Squares of spin sums for a Heisenberg magnet on a graph of five sites and seven bonds

Site i has spin sᵢ and spin vector Sᵢ (ħ = 1). Enclose the lowest eigenvalue E₀ of
  (a) H = 3S₁·S₂ + 2S₁·S₃ + 2S₁·S₄ + 3S₂·S₅ + 3S₃·S₄ + 2S₃·S₅ + 2S₄·S₅, with all spins 5/2
  (b) H = S₁·S₂ + S₁·S₃ + S₁·S₄ + S₂·S₅ + S₃·S₄ + S₃·S₅ + S₄·S₅, with all spins 1

Bounds are rounded outwards (lower ones down, upper ones up). Percentages come from the rounded numbers as printed, and those for product states are rounded up.

(a) Each Sᵢ² is a number, so any diagonal may be added to the matrix of couplings. The diagonal (11/2, 6, 3, 3, 6) makes it positive semidefinite:
  2H + (11/2)S₁² + 6S₂² + 3S₃² + 3S₄² + 6S₅² = (3/2)(S₁ + 2S₂ + S₅)² + (1/3)(2S₁ + 3S₃ + 3S₄ + 2S₅)² + (1/96)(16S₁ − 17S₅)² + (5/32)S₅².
So E₀ ≥ −[(11/2)·(35/4) + 6·(35/4) + 3·(35/4) + 3·(35/4) + 6·(35/4)]/2 = −1645/16 = −102.8125. Not every square can vanish:
  (S₁ + 2S₂ + S₅)² ≥ 5. With A = S₁ + S₅ and B = S₂ it equals 2(A + B)² − A² + 2B², which is least when A + B, A and B have the spins 3/2, 4 and 5/2.
  (16S₁ − 17S₅)² ≥ 5475/4. With A = S₁ and B = S₅ it equals −272(A + B)² + 528A² + 561B², which is least when the spins are 5, 5/2 and 5/2.
  S₅² ≥ 35/4, as its spin is at least 5/2.
This adds [(3/2)·5 + (1/96)·(5475/4) + (5/32)·(35/4)]/2, and E₀ ≥ −365/4 = −91.25.

For an upper bound, take coherent spins in a plane, with sites 1 to 5 at 0°, 180°, 240°, 120°, 0°. Each bond gives its coupling times sᵢsⱼ times a cosine. Leaving out any zeros, ⟨H⟩ = (75/4)·(−1) + (25/2)·(−1/2) + (25/2)·(−1/2) + (75/4)·(−1) + (75/4)·(−1/2) + (25/2)·(−1/2) + (25/2)·(−1/2) = −575/8 = −71.875. For classical vectors of lengths sᵢ the same identity gives H ≥ −1175/16, so no product state is more than 2.2% deeper.

To do better, take the state with
  S₂ + S₃ + S₄ (spin 15/2) and S₁ + S₅ (spin 5) coupled to spin 5/2 up, with scalar product −85/2 and ⟨S₁ᶻ⟩ = ⟨S₅ᶻ⟩ = −25/14, ⟨S₂ᶻ⟩ = ⟨S₃ᶻ⟩ = ⟨S₄ᶻ⟩ = 85/42
In a group of sites at its largest spin p, Sᵢ acts as sᵢ/p times the group's spin, and an inner bond gives sᵢsⱼ. The moments follow from a rule: if spins p and q are coupled to total spin S with Sᶻ = S, the first has the mean z component [S(S+1) + p(p+1) − q(q+1)]/(2S + 2). This gives ⟨H⟩ = 3·(−85/12) + 2·(−85/12) + 2·(−85/12) + 3·(−85/12) + 3·(25/4) + 2·(−85/12) + 2·(−85/12) = −965/12 ≤ −80.4166.

Hence −91.25 ≤ E₀ ≤ −80.4166, a gap of 13% of the trial energy's depth below the spectrum's mean (at 0). Numerically (uncertified) E₀ ≈ −88.0755, so the upper bound has 71% of the slack.

(b) The diagonal (3, 2, 1, 1, 3) makes the couplings positive semidefinite:
  2H + 3S₁² + 2S₂² + S₃² + S₄² + 3S₅² = (1/2)(S₁ + 2S₂ + S₅)² + (S₁ + S₃ + S₄ + S₅)² + (3/2)(S₁ − S₅)².
So E₀ ≥ −[3·2 + 2·2 + 2 + 2 + 3·2]/2 = −10. Also
  (S₁ + 2S₂ + S₅)² ≥ 2. With A = S₁ + S₅ and B = S₂ it equals 2(A + B)² − A² + 2B², which is least when the spins are 0, 1 and 1.
  (S₁ − S₅)² ≥ 2. With A = S₁ and B = S₅ it equals −(A + B)² + 2A² + 2B², which is least when the spins are 2, 1 and 1.
This adds [(1/2)·2 + (3/2)·2]/2, and E₀ ≥ −8.

For an upper bound, take coherent spins in a plane, with sites 1 to 5 at 0°, 180°, 180°, 180°, 0°. Then ⟨H⟩ = −1 − 1 − 1 − 1 + 1 − 1 − 1 = −5. For classical vectors the same identity gives H ≥ −5, so this is a classical ground state.

To do better, take the state with
  S₁ + S₅ (spin 2) and S₂ + S₃ + S₄ (spin 3) coupled to spin 1 up, with scalar product −8 and ⟨S₁ᶻ⟩ = ⟨S₅ᶻ⟩ = −1/2, ⟨S₂ᶻ⟩ = ⟨S₃ᶻ⟩ = ⟨S₄ᶻ⟩ = 2/3
This gives ⟨H⟩ = −4/3 − 4/3 − 4/3 − 4/3 + 1 − 4/3 − 4/3 = −7.

Hence −8 ≤ E₀ ≤ −7, a gap of 14% of the trial energy's depth below the spectrum's mean (at 0). Numerically E₀ ≈ −7.0000, so the lower bound has all of the slack.